Density-matrix bounds for phosphaethene (H₂CPH) as C–P–H3 bends, (8e, 8o)

The model geometry is planar Cs, with these bond lengths in Å: C–P 1.67; C–H1 1.09; C–H2 1.09; P–H3 1.43. Angles: H1–C–P 119°, H2–C–P 125°, H3–P–C 97°. Dihedral: H1–C–P–H3 180°. From there the angle C–P–H3 is set to θ = 75°, 90°, 105°, 120°, 135°, 150°, 165° and 180°, the two arms turning rigidly in the molecular plane. At each point H is the Coulomb Hamiltonian of 8 electrons in the 8 natural orbitals of a ¹A′ CASSCF/cc-pVDZ solution, with 8 inner orbitals (7 a′, 1 a″) kept full. This finite model is defined by its integrals in double precision, and its lower bounds say nothing about the continuum.

Orbitals at 90° (Cs labels; main atomic weights):
1 (a′): σ(C–P, C–H, P–H); P 3p 26%, C 2s 23%, C 2p 19%
2 (a′): σ(C–P, C–H, P–H); C 2p 37%, H2 1s 24%, P 3p 23%
3 (a′): σ(C–P, P–H3); P 3p 41%, H3 1s 28%, C 2p 20%
4 (a″): π(C–P); P 3p 50%, C 2p 49%
5 (a″): π*(C–P); C 2p 51%, P 3p 48%
6 (a′): σ*(C–P, P–H3); P 3p 48%, H3 1s 19%, C 2s 15%
7 (a′): σ*(C–P, P–H3); P 3p 33%, H3 1s 28%, P 3s 16%
8 (a′): σ*(C–H2); H2 1s 49%, C 2p 34%

E(θ) is H's lowest singlet eigenvalue, in millihartree (mEh) from −380.305 hartree. The correlation energy will mean its depth below the restricted Hartree–Fock solution of H that is reached from Φ, the closed-shell determinant of these orbitals with most weight in that state. How do the lower bounds hold up along this path, and do MP2 or coupled cluster fall below them?

Energy bounds are rounded outwards (lower ones down, upper ones up), and MP2, CCSD and CCSD(T) energies towards E. The bounds' gaps, and the percentages that follow, come from the printed numbers.

⟨H⟩ is linear in the one- and two-electron density matrices (the moments), so its minimum under conditions that every state obeys is a lower bound, here certified in interval arithmetic. The minimizing moments are called the optimum. With annihilators a, occupations n = a†a and their total N, ⟨B†B⟩ ≥ 0 for any linear combination B of monomials aa (D), a†a† (Q) or a†a (G). For aaa (T1) or a†aa (T2), the three-electron terms cancel in ⟨B†B + BB†⟩ ≥ 0. The moments are spin-invariant, and obey the sum rules ⟨X(N − 8)⟩ = ⟨XS_z⟩ = 0 for X = 1 or a†a.

Full CI gives the trial state Ψ (¹A′), which is numerically exact, so the gaps below are the lower bounds' own slack.
θ | natural occupations | weight of Φ | correlation energy | E ≤
75° | 1.98 1.98 1.97 1.91 0.09 0.03 0.02 0.02 | 0.92 | 95.7 | −73.987
90° | 1.98 1.98 1.97 1.91 0.09 0.03 0.02 0.02 | 0.92 | 93.0 | −93.171
105° | 1.98 1.98 1.97 1.91 0.09 0.03 0.02 0.02 | 0.92 | 92.6 | −94.287
120° | 1.98 1.98 1.97 1.91 0.09 0.03 0.02 0.02 | 0.92 | 93.8 | −81.046
135° | 1.98 1.97 1.97 1.91 0.09 0.04 0.02 0.02 | 0.92 | 96.6 | −56.281
150° | 1.98 1.97 1.97 1.90 0.10 0.05 0.02 0.02 | 0.91 | 101 | −23.065
165° | 1.98 1.97 1.96 1.90 0.10 0.06 0.02 0.02 | 0.91 | 104 | 12.780
180° | 1.98 1.98 1.96 1.90 0.10 0.05 0.02 0.01 | 0.91 | 102 | 35.460

Lower bounds, with each gap as a share of the correlation energy:
θ | DQ | DQG | DQG+T1 | DQG+T1+T2
75° | −625 (576%) | −82.63 (9.0%) | −76.22 (2.3%) | −74.297 (0.32%)
90° | −693 (645%) | −101.70 (9.2%) | −95.22 (2.2%) | −93.436 (0.28%)
105° | −746 (704%) | −102.98 (9.4%) | −96.40 (2.3%) | −94.544 (0.28%)
120° | −781 (746%) | −89.66 (9.2%) | −83.31 (2.4%) | −81.315 (0.29%)
135° | −793 (763%) | −64.88 (8.9%) | −58.75 (2.6%) | −56.579 (0.31%)
150° | −786 (755%) | −31.99 (8.8%) | −25.87 (2.8%) | −23.414 (0.35%)
165° | −757 (740%) | 2.91 (9.5%) | 9.45 (3.2%) | 12.360 (0.40%)
180° | −662 (684%) | 23.89 (11%) | 31.57 (3.8%) | 35.000 (0.45%)
mean seconds | 0.3 | 0.4 | 0.8 | 5.8

Next is the DQG optimum, uncertified. An eigenvalue is the least value of a condition's mean square over B with coefficients of norm 1 (– if above −10⁻⁵).
θ | DQG gap | largest difference from Ψ's occupations | T1 eigenvalue | T2 eigenvalue | gap closed by T1
75° | 8.643 | 0.012 | −0.0064 | −0.010 | 74%
90° | 8.529 | 0.011 | −0.0063 | −0.0097 | 76%
105° | 8.693 | 0.012 | −0.0060 | −0.0093 | 76%
120° | 8.614 | 0.012 | −0.0056 | −0.0089 | 74%
135° | 8.599 | 0.012 | −0.0063 | −0.0093 | 71%
150° | 8.925 | 0.014 | −0.0079 | −0.010 | 69%
165° | 9.87 | 0.016 | −0.0093 | −0.012 | 66%
180° | 11.57 | 0.017 | −0.0088 | −0.012 | 66%

At 90°, Ψ has the leading weights |22220000⟩ 0.923, |22202000⟩ 0.035, |22111100⟩ 0.0049 (digits are occupations of that point's natural orbitals, in order). The DQG optimum violates T1, for example on orbitals 1, 2 [σ(C–P, C–H, P–H)], 3 [σ(C–P, P–H3)], 6 [σ*(C–P, P–H3)] and 8 [σ*(C–H2)]. Take B₁ = a₈↑a₆↑a₁↑, B₂ = a₈↑a₆↑a₃↑ and B₃ = a₈↑a₆↑a₂↑ (braces are anticommutators).
rounded mean of | Ψ | DQG
{B₁†, B₁} = n₁↑n₆↑n₈↑ + (1−n₁↑)(1−n₆↑)(1−n₈↑) = 1 − n₁↑ − n₆↑ − n₈↑ + n₁↑n₆↑ + n₁↑n₈↑ + n₆↑n₈↑ | 0.0036 | 0.0048
{B₂†, B₂} = n₃↑n₆↑n₈↑ + (1−n₃↑)(1−n₆↑)(1−n₈↑) | 0.0056 | 0.0026
{B₃†, B₃} = n₂↑n₆↑n₈↑ + (1−n₂↑)(1−n₆↑)(1−n₈↑) | 0.0034 | 0.0021
{B₁†, B₂} = [n₆↑n₈↑ − (1−n₆↑)(1−n₈↑)]a†₁↑a₃↑ = −(1 − n₆↑ − n₈↑)a†₁↑a₃↑ | 0.0002 | 0.0014
{B₁†, B₃} = [n₆↑n₈↑ − (1−n₆↑)(1−n₈↑)]a†₁↑a₂↑ = −(1 − n₆↑ − n₈↑)a†₁↑a₂↑ | −0.0027 | −0.0031
{B₂†, B₃} = [n₆↑n₈↑ − (1−n₆↑)(1−n₈↑)]a†₃↑a₂↑ = −(1 − n₆↑ − n₈↑)a†₃↑a₂↑ | 0.0012 | 0.0022
For B = B₁ − B₂ + B₃, the last column gives ⟨B†B + BB†⟩ = 0.0048 + 0.0026 + 0.0021 − 2×0.0014 − 2×0.0031 − 2×0.0022 = −0.0039, against 0.0044 in Ψ. Alone, this 3×3 block gives E ≥ −101.63, closing 0.8% of the gap.

That optimum also violates T2, for example on orbitals 4 [π(C–P)], 5 [π*(C–P)], 6 [σ*(C–P, P–H3)] and 8 [σ*(C–H2)]. Take B₁ = a†₆↓a₅↑a₄↑ and B₂ = a†₈↓a₅↑a₄↑.
rounded mean of | Ψ | DQG
{B₁†, B₁} = n₄↑n₅↑(1−n₆↓) + (1−n₄↑)(1−n₅↑)n₆↓ = n₆↓ + n₄↑n₅↑ − n₄↑n₆↓ − n₅↑n₆↓ | 0.0013 | 0.0011
{B₂†, B₂} = n₄↑n₅↑(1−n₈↓) + (1−n₄↑)(1−n₅↑)n₈↓ | 0.0015 | 0.0008
{B₁†, B₂} = −[n₄↑n₅↑ − (1−n₄↑)(1−n₅↑)]a†₈↓a₆↓ = (1 − n₄↑ − n₅↑)a†₈↓a₆↓ | 0.0001 | 0.0015
In the last column the cross term's size exceeds the Cauchy–Schwarz limit √(0.0011×0.0008) = 0.0009. For B = B₁ − B₂, ⟨B†B + BB†⟩ = 0.0011 + 0.0008 − 2×0.0015 = −0.0011, against 0.0026 in Ψ. Alone, this 2×2 block gains next to nothing.

At 180°, where the DQG gap is largest in mEh, Ψ has the leading weights |22220000⟩ 0.909, |22202000⟩ 0.038, |22020200⟩ 0.0093. The DQG optimum violates T1, for example on orbitals 3 [σ(C–P, P–H3)] and 6, 8 [σ*(C–P, P–H3)]. For B = a₈↑a₆↑a₃↑, {B†, B} = n₃↑n₆↑n₈↑ + (1−n₃↑)(1−n₆↑)(1−n₈↑) = 1 − n₃↑ − n₆↑ − n₈↑ + n₃↑n₆↑ + n₃↑n₈↑ + n₆↑n₈↑ has the mean 0.001 in Ψ, but −0.002 in that optimum. Alone, this inequality gives E ≥ 24.19, closing 2.6% of the gap.

That optimum also violates T2, for example on orbitals 4 [π(C–P)], 5 [π*(C–P)] and 6 [σ*(C–P, P–H3)]. Take B₁ = a†₅↓a₆↑a₄↑ and B₂ = a†₆↓a₅↑a₄↑.
rounded mean of | Ψ | DQG
{B₁†, B₁} = n₄↑(1−n₅↓)n₆↑ + (1−n₄↑)n₅↓(1−n₆↑) = n₅↓ − n₄↑n₅↓ + n₄↑n₆↑ − n₅↓n₆↑ | 0.0552 | 0.0541
{B₂†, B₂} = n₄↑n₅↑(1−n₆↓) + (1−n₄↑)(1−n₅↑)n₆↓ | 0.0027 | −0.0001
{B₁†, B₂} = −[n₄↑ + (1−n₄↑)]a†₆↑a†₆↓a₅↓a₅↑ = −a†₆↑a†₆↓a₅↓a₅↑ | −0.0084 | −0.0096
The last column's −0.0001 for B₂ is already impossible, and the cross term makes it worse. For B = B₁ + 4B₂, ⟨B†B + BB†⟩ = 0.0541 − 16×0.0001 − 8×0.0096 = −0.0243, against 0.0312 in Ψ. Alone, this 2×2 block gives E ≥ 23.93, closing 0.3% of the gap.

MP2, CCSD (iterated from the CISD amplitudes) and CCSD(T) are floating-point values for the same H, on the restricted Hartree–Fock solution that Φ relaxes to.
θ | HOMO–LUMO gap (hartree) | MP2 | CCSD | CCSD(T)
75° | 0.52 | −51.9 | −73.29 | −73.57
90° | 0.52 | −71.1 | −92.53 | −92.80
105° | 0.52 | −72.2 | −93.66 | −93.92
120° | 0.52 | −58.4 | −80.40 | −80.67
135° | 0.52 | −32.5 | −55.57 | −55.88
150° | 0.52 | 2.4 | −22.22 | −22.62
165° | 0.51 | 39.5 | 13.85 | 13.29
180° | 0.51 | 61.2 | 36.62 | 35.99
All the values shown lie above the upper bounds, and so above E.

One point's lower bound and another's upper bound enclose E(180°) − E(105°), which the trial energies put at 129.747.
conditions | at least | at most | width over that
DQG | 23.89 − (−94.287) = 118.177 | 35.460 − (−102.98) = 138.44 | 16%
DQG+T1 | 31.57 − (−94.287) = 125.857 | 35.460 − (−96.40) = 131.86 | 4.6%
DQG+T1+T2 | 35.000 − (−94.287) = 129.287 | 35.460 − (−94.544) = 130.004 | 0.55%
DQG+T1+T2 proves that 105° is the lowest of these points in this orbital space, whereas DQG+T1 cannot rule out 90°.